Searching for the best lower bound from a fixed number of operators: 6 electrons in 5 orbitals of dicarbon monoxide with its C1–C2 bond stretched to 1.75 Å

Dicarbon monoxide (C₂O, SMILES [C]=C=O, with its heavy atoms numbered from the left), with its C1–C2 bond stretched from 1.32 to 1.75 Å. It lies along z. We keep 6 electrons in 5 delocalized ROHF/6-31G orbitals of the triplet, named by their main parts, and freeze the other 14. Filled in the mean field: 1 = σ(C1–C2) + s(C1), 2 = σ(C1–C2) − s(C1). Half filled: 3 = px(C1), 4 = py(C1). Empty: 5 = σ*(C1–C2).

Let a_p and b_p remove an up and a down electron from orbital p, and E_pq = a_p†a_q + b_p†b_q. Then H = Σ h_pq E_pq + ½ Σ (pq|rs) (E_pq E_rs − δ_qr E_ps) is defined by these rounded integrals, with h_pq = h_qp and (pq|rs) = (qp|rs) = (rs|pq). Any others are set to zero. That can drop small repulsion integrals, apart from their mean field, which we add to h. With that and the rounding, this H is only a model of the active space. Energies are in millihartree.
h11 = −3037, h22 = −2640, h33 = −2503, h44 = −2503, h55 = −2518, h12 = 88, h15 = −242, h25 = 2
(11|11) = 554, (11|22) = 450, (11|33) = 440, (11|44) = 440, (11|55) = 530, (22|22) = 486, (22|33) = 452, (22|44) = 452, (22|55) = 500, (33|33) = 509, (33|44) = 461, (33|55) = 497, (44|44) = 509, (44|55) = 497, (55|55) = 610
(12|12) = 113, (13|13) = 61, (14|14) = 61, (15|15) = 91, (23|23) = 58, (24|24) = 58, (25|25) = 100, (34|34) = 24, (35|35) = 27, (45|45) = 27
(11|12) = 51, (11|15) = 32, (11|25) = −70, (22|12) = −35, (22|15) = 5, (22|25) = 32, (33|12) = −73, (33|15) = 68, (33|25) = 24, (44|12) = −73, (44|15) = 68, (44|25) = 24, (55|12) = −33, (55|15) = 73, (55|25) = 4
(12|15) = −54, (12|25) = −84, (13|23) = −44, (13|35) = 19, (14|24) = −44, (14|45) = 19, (15|25) = 7, (23|35) = −6, (24|45) = −6

E₀ is the lowest energy of this finite-basis H for 6 electrons with total spin 1. ⟨H⟩ is linear in the moments γ_pq = ⟨E_pq⟩ and Γ(pq|rs) = ⟨E_pq E_rs⟩ − δ_qr γ_ps, the spin-free one- and two-electron reduced density matrices (RDMs). As H is real, we can take the state to be real, with γ_pq = γ_qp and Γ(pq|rs) = Γ(rs|pq) = Γ(qp|sr). Minimizing ⟨H⟩ over all values of the moments that meet a chosen set of necessary conditions is a semidefinite program, and gives a lower bound (the variational 2-RDM method, or bootstrap).

Our operators are the excitations E_pq, the triplet excitations M_pq = √6 b_p†a_q, the singlet pairs S_pq = b_q a_p + b_p a_q, the triplet pairs T_pq = √6 a_q a_p, the hole pairs S† and T†, and c_p = √2 a_p and c†. The square roots only clear fractions. Averaging a state over all directions of its spin leaves γ and Γ unchanged, so we always do so, for trial states too. Then γ and Γ determine the averages of our operators' products. Normal ordering gives
⟨E_pq†E_rs⟩ = δ_pr γ_qs + Γ(qp|rs)
⟨M_pq†M_rs⟩ = 3δ_pr γ_qs − Γ(qp|rs) − 2Γ(qs|rp)

The N-representability conditions that we impose are:
- Sum rules, two for the number of electrons and one for the total spin: Σ γ_pp = 6, Σ_r Γ(pq|rr) = 5γ_pq and Σ Γ(pq|qp) = −10.
- Box bounds: 0 ≤ γ_pp ≤ 2, 0 ≤ Γ(pp|qq) ≤ 4, and any other γ is within ±1 and Γ within ±2.
- ⟨A†A⟩ ≥ 0 for each single operator A above.
- The square O†O has ⟨O†O⟩ ≥ 0 for every real combination O of the operators in a chosen basis, so that their moment matrix ⟨A†B⟩ is positive semidefinite. It has a block for each type of operator, and the constant 1 counts as type E. Complete blocks give the P (S, T), Q (S†, T†) and G (E, M) conditions.

This H is small enough to diagonalize, so we do that first. To make a trial state, we take the main kets of the exact lowest state, and optimize and round their amplitudes. This trial state, which we don't normalize, gives an upper bound. In its kets, pq creates the singlet pair a_p†b_q† + a_q†b_p†, pp creates a_p†b_p†, and a lone p creates a_p†.
ψ = 100|11 22 3 4⟩ − 10|11 55 3 4⟩ − 5|22 55 3 4⟩ + 3|13 22 4 5⟩ − 2|22 45 1 3⟩
Its energy is U ≈ −9995.132, and its correlation energy, counted from its first ket, is 16.1. The orbitals hold 1.99, 1.98, 1.00, 1.00 and 0.03 electrons. By the gap we mean U minus the lower bound, and by a gain or loss a rise or fall of the lower bound. We also solve with complete blocks beforehand, and use that bound and E₀ to judge our progress and decide when to stop.

We start with the operators that come nearest to annihilating ψ, those whose ⟨A†A⟩ in ψ is under 0.1 times its average over all states with this number and spin:
Block E: E12, E13, E14, E15, E21, E23, E24, E25, E34, E35, E43, E45, E55
Block M: M11, M12, M13, M14, M15, M21, M22, M23, M24, M25, M35, M45, M55
Block S: S15, S25, S33, S34, S35, S44, S45, S55
Block S†: all but S35†, S45† and S55†
Block T: T15, T25, T35, T45
Block T†: all but T34†, T35† and T45†
Block c: c5
Block c†: c1†, c2†
The bound is then −10637.

We may add 7 operators, and want the smallest gap. We first choose them greedily. At each step we look for single operators or small groups that would rule out the current minimizer, and shortlist them, mainly by cheap estimates that use ψ. We try each candidate by solving again, and keep the one that raises the bound most per operator. Those that we show or work through are picked afterwards: the winner, and a sample that favours large gains and violations. Choices are made before rounding, and ties or very near ties are broken arbitrarily. Gains, losses and computed bounds follow from the rounded gaps, so a very small gain or loss shows as zero. Moments, matrix entries, weights and other diagnostics are each rounded from unrounded values, so they can disagree in the last digits, or show as zero when small. Numbers are computed in floating point unless they are called proved. Proved bounds are rounded outwards, and the windows between them come from the printed numbers, as do percentages. By the minimizer we mean the optimal moments, taken near their analytic centre if they aren't unique.

In tables, O combines the new operators, and perhaps some already in the basis, so that its square has a negative average at the minimizer.

Steps 1 and 2, showing only what we keep:
step | gap | add | O | ⟨O†O⟩ | in ψ | gain
1 | 642 | S55† | S11† + S12† + S55† | −12 | 3.6 | 436
2 | 206.3 | E53 | E13 + 0.8 E53 | −2.6 | 0.54 | 94.3

The dual solution is a certificate: it writes ⟨H⟩ as the bound plus nonnegative terms, such as weighted squares. A term's slack is its value in ψ, so the slacks add up to the gap and show where the bound, or ψ, falls short. In a tight certificate, an operator's square can therefore have a large weight only if the operator nearly annihilates ψ. A certificate's split into squares isn't unique, so squares that we quote in different places can come from different splits.

Step 3. The gap is 112.0. We try 35 candidates, and show 8.
Slack in each block or other part of the certificate, leaving out any that rounds to zero: box bounds 98, single operators 1, E 4, M 1, S 1, S† 6, T† 1.
Terms with most slack, taking at most one from each block: 38(2 + Γ(14|45)) has 74; 12(2 − Γ(24|45)) has 24.
The off-diagonal moments that lower the minimizer's energy most, relative to ψ, are Γ(14|45) = −2 (−0.05 in ψ; coefficient 38 in ⟨H⟩, counting every term with this moment), Γ(24|45) = 2 (0.00 in ψ; coefficient −12 in ⟨H⟩), Γ(25|25) = −0.34 (−0.20 in ψ; coefficient 100 in ⟨H⟩) and Γ(11|25) = 0.10 (0.00 in ψ; coefficient −140 in ⟨H⟩).
add | O | ⟨O†O⟩ | in ψ | gain
E41 | E45 + 0.8 E41 | −2.6 | 0.59 | 69.5
E54 | E14 + 0.8 E54 | −2.6 | 0.55 | 94.3
M44 | M25 + 0.7 M44 | −4.2 | 1.5 | 43.1
M52 | M25 − 0.2 M52 | −0.14 | 0.059 | 4.7
M54 | M14 − 0.5 M54 | −1.3 | 0.72 | 0.0
S22 | S55 + 0.2 S22 | −0.11 | 0.050 | 4.1
S45† | S14† + 0.8 S45† | −2.6 | 0.55 | 0.1
T14, T24 | T45 + 0.4 T14 − 0.4 T24 | −2.2 | 0.95 | 0.0
We keep E54, which moves an electron from py(C1) to σ*(C1–C2).

Step 4. The gap is 17.68. We try 28 candidates, and show 9.
Off the diagonal, the energy is lowered most by Γ(11|25) = 0.11 (0.00 in ψ; coefficient −140 in ⟨H⟩), Γ(25|25) = −0.35 (−0.20 in ψ; coefficient 100 in ⟨H⟩) and Γ(12|25) = 0.03 (−0.01 in ψ; coefficient −168 in ⟨H⟩).
The minimizer has Γ(23|35) = 0.21 (0.00 in ψ; coefficient −12 in ⟨H⟩), γ22 = 1.93, γ25 = 0.06, γ55 = 0.025, Γ(23|32) = −0.97 and Γ(35|53) = −0.025. For O = E35 − 0.3 E32,
⟨O†O⟩ = [γ55 + Γ(35|53)] + 0.09[γ22 + Γ(23|32)] − 0.6[γ25 + Γ(23|35)] = 0.000 + 0.086 − 0.162 = −0.076, against 0.10 in ψ.
Adding E32 gains 1.06.
Other candidates:
add | O | ⟨O†O⟩ | in ψ | gain
E31 | E35 + 0.2 E31 | −0.024 | 0.034 | 0.83
E41 | E45 + 0.2 E41 | −0.024 | 0.037 | 0.83
E42 | E45 − 0.3 E42 | −0.076 | 0.10 | 1.06
E52 | E25 + 0.2 E52 | −0.063 | 0.020 | 5.18
M52 | M25 − 0.2 M52 | −0.14 | 0.059 | 5.67
S11 | S55 + 0.1 S11 | −0.029 | 0.050 | 0.94
S22 | S55 + 0.2 S22 | −0.13 | 0.050 | 5.16
S35† | S23† − 0.2 S35† | −0.046 | 0.049 | 0.00
We keep M52, which moves an electron from σ(C1–C2) − s(C1) to σ*(C1–C2) and flips its spin. To see why M25 and M52 go together, note that M25|11 55 3 4⟩ = −M52|11 22 3 4⟩. These kets have amplitudes −10 and 100 in ψ, so they cancel in M25 − 0.1 M52. Its square averages to 0.00008 in ψ, against 0.059 for M25 alone. The new certificate has M52 in the square of M25 + 0.34 M11 + 0.31 M21 − 0.12 M52 + …, with weight 80, and its cross terms with M52 supply 60 of the coefficient 100 of Γ(25|25) in ⟨H⟩.

Step 5. The gap is 12.01. We try 28 candidates, and show 11.
(a) The minimizer has Γ(13|35) = −0.17 (−0.06 in ψ; coefficient 38 in ⟨H⟩), γ15 = −0.04 (0.01 in ψ; coefficient −484 in ⟨H⟩), Γ(35|53) = −0.029 (−0.012 in ψ; coefficient 27 in ⟨H⟩), γ11 = 1.98, γ55 = 0.029 and Γ(13|31) = −0.98. For O = E35 + 0.2 E31,
⟨O†O⟩ = [γ55 + Γ(35|53)] + 0.04[γ11 + Γ(13|31)] + 0.4[γ15 + Γ(13|35)] = 0.000 + 0.040 − 0.084 = −0.044, against 0.034 in ψ.
Adding E31 gains 0.79.
(b) The minimizer has Γ(15|15) = −0.19 (−0.10 in ψ; coefficient 91 in ⟨H⟩) and Γ(14|45) = −0.17 (−0.05 in ψ; coefficient 38 in ⟨H⟩). For A = M15, B = M33, C = M44 and D = M51,
⟨A†A⟩ = 3γ55 − 2Γ(11|55) − Γ(15|51) = 0.036
⟨A†B⟩ = −2Γ(13|35) − Γ(15|33) = 0.38, ⟨B†B⟩ = 3γ33 − 3Γ(33|33) = 2.96
⟨A†C⟩ = −2Γ(14|45) − Γ(15|44) = 0.38, ⟨B†C⟩ = −Γ(33|44) − 2Γ(34|43) = 0.96, ⟨C†C⟩ = 3γ44 − 3Γ(44|44) = 2.96
⟨A†D⟩ = −3Γ(15|15) = 0.58, ⟨B†D⟩ = −2Γ(13|35) − Γ(15|33) = 0.38, ⟨C†D⟩ = −2Γ(14|45) − Γ(15|44) = 0.38, ⟨D†D⟩ = 3γ11 − 2Γ(11|55) − Γ(15|51) = 5.89
So O = A − 0.1B − 0.1C − 0.1D has ⟨O†O⟩ = −0.080, against 0.063 in ψ.
Adding M33, M44 and M51 gains 5.50, and separately they gain 0.01, 0.01 and 1.14.
Gains from other candidates: E41 → 0.79; E51 → 0.95; E52 → 0.23; M33 → 0.01; M51 → 1.14; S11 → 0.69; S11 and S22 → 3.52; S22 → 0.74; T45† → 0.00.
We keep M33, M44 and M51. Note that M15|22 55 3 4⟩ = −M51|11 22 3 4⟩. These kets have amplitudes −5 and 100 in ψ, so they cancel in M15 − 0.05 M51. Its square averages to 0.0050 in ψ, against 0.020 for M15 alone. The new certificate has M51 in the square of M15 + 0.25 M22 + 0.2 M12 − 0.07 M51 + …, with weight 130, and its cross terms with M51 supply 51 of the coefficient 91 of Γ(15|15) in ⟨H⟩.

With 7 operators added, the bound is −10001.64 and the gap is 6.51.

Later choices can make earlier ones redundant, so we next try swaps. We take out each of the added operators in turn, try up to 20 likely others in its place, and list the best of them. For up to seven rounds we make the best swap, unless it gains very little. After the first round, a table may show only the best swap and a random sample of the others.

Swap 1. The gap is 6.51.
Slack by part: E 2.0, M 1.6, S 1.6, S† 1.1, T† 0.2.
Terms with most slack: the square of M15 + 0.4 M22 − 0.4 M25 + 0.17 M12 + … with weight 94 has 1.2; the square of S25 − 0.32 S15 − 0.07 S55 + … with weight 104 has 1.0; the square of E14 + 0.58 E45 − 0.55 E24 + 0.13 E54 with weight 51 has 0.9.
Off the diagonal, the energy is lowered most by Γ(25|25) = −0.23 (−0.20 in ψ; coefficient 100 in ⟨H⟩), Γ(15|15) = −0.14 (−0.10 in ψ; coefficient 91 in ⟨H⟩) and Γ(11|25) = 0.024 (0.000 in ψ; coefficient −140 in ⟨H⟩).
take out | gap without it | put in | gap then
E53 | 8.74 | S45† | 7.30
E54 | 8.74 | S35† | 7.30
M33 | 10.85 | S35† | 8.46
M44 | 10.85 | S45† | 8.46
M51 | 10.23 | S22 | 9.48
M52 | 12.17 | E52 | 7.63
S55† | 16.22 | S22 | 14.69
These swaps would gain very little, if anything, so we stop.

A greedy search favours the blocks that it has already opened. So for each block that lacks more than 5 operators at the start, we also try filling it first, and using the others only once it stops gaining. In both stages we undo any last steps that gain little per operator. These are the operators picked, with the gap after each:
Block E first: E52 → 388; E51 → 221.2; E53 → 128.9; E54 → 35.0; E31 → 33.3; E41 → 31.8; S55† → 9.15.
Block M first: M52 → 382; M51 → 210.6; M33 and M44 → 18.23; S55† → 8.74; S22 → 8.10; S11 → 7.81.
Block S first: S11 → 438; S22 → 250.8; S12 → 223.2; S13 → 220.7; S14 → 83.4; S23 → 83.4; S24 → 40.4.
Block T first: T12 → 598; T13 → 598; T14 → 549; T23 → 549; T24 → 511; S55† → 68.6; T35† → 51.1.
We also try a beam search, with a tighter shortlist. It extends each basis by only its most promising candidates, and keeps the best four such bases of each size, counting those with equal gaps as one. It ends with the same operators as the greedy search.

We can also work downwards, by completing blocks and then repeatedly dropping the new operators that the certificate needs least, until few enough are left:
blocks completed | new operators | gap with them all | left after pruning | gap
all | 51 | 3.53 | M33, M44, M51, M52, S35†, S45†, S55† | 5.79
We also try completing block E or block M, but even that doesn't beat the greedy choice, so we don't prune them.

The best choice that we kept is M33, M44, M51, M52, S35†, S45† and S55†, with a gap of 5.79 against the greedy 6.51. It has 5 operators in common with the greedy choice.

Completing every block, which gives all of P, Q and G, would leave a gap of 3.53. Adding the T1 and T2 conditions as well, ⟨O†O + OO†⟩ ≥ 0 for every cubic O, would leave 0.465.

The sum-of-squares certificate for the conditions that we chose, rounded to rational numbers and verified in exact arithmetic, proves E₀ ≥ −10000.93. These are some of its main squares:
weight | operator | slack
146 | M15 + 0.36 M22 + 0.24 M12 + 0.14 M21 + … | 0.8
96 | S22† − 0.42 S25† + 0.36 S11† + 0.18 S33† + … | 0.2
60 | S13† − 0.81 S23† + 0.11 S35† | 0.7
60 | S14† − 0.81 S24† + 0.11 S45† | 0.7
60 | M25 − 0.65 M22 − 0.18 M11 + 0.13 M12 + … | 0.4
44 | S11† + 0.31 S33† + 0.31 S44† + 0.3 S25† + … | 0.1
Since M15 puts an electron into the nearly full σ(C1–C2) + s(C1), it nearly annihilates ψ, and its square averages to only 0.020 there.
Since S22† puts an electron into the nearly full σ(C1–C2) − s(C1), it nearly annihilates ψ, and its square averages to only 0.039 there.
Note that S13†|13 22 4 5⟩ = −2 S35†|11 22 3 4⟩. These kets have amplitudes 3 and 100 in ψ, so they cancel in S13† + 0.06 S35†. Its square averages to 0.0022 in ψ, against 0.0060 for S13† alone.

With the trial state, we have proved −10000.93 ≤ E₀ ≤ −9995.13, a window of 5.80, or 36% of ψ's correlation energy. Our earlier diagonalization gave E₀ ≈ −9995.55, so the lower bound is off by 5.38 and the upper by 0.42.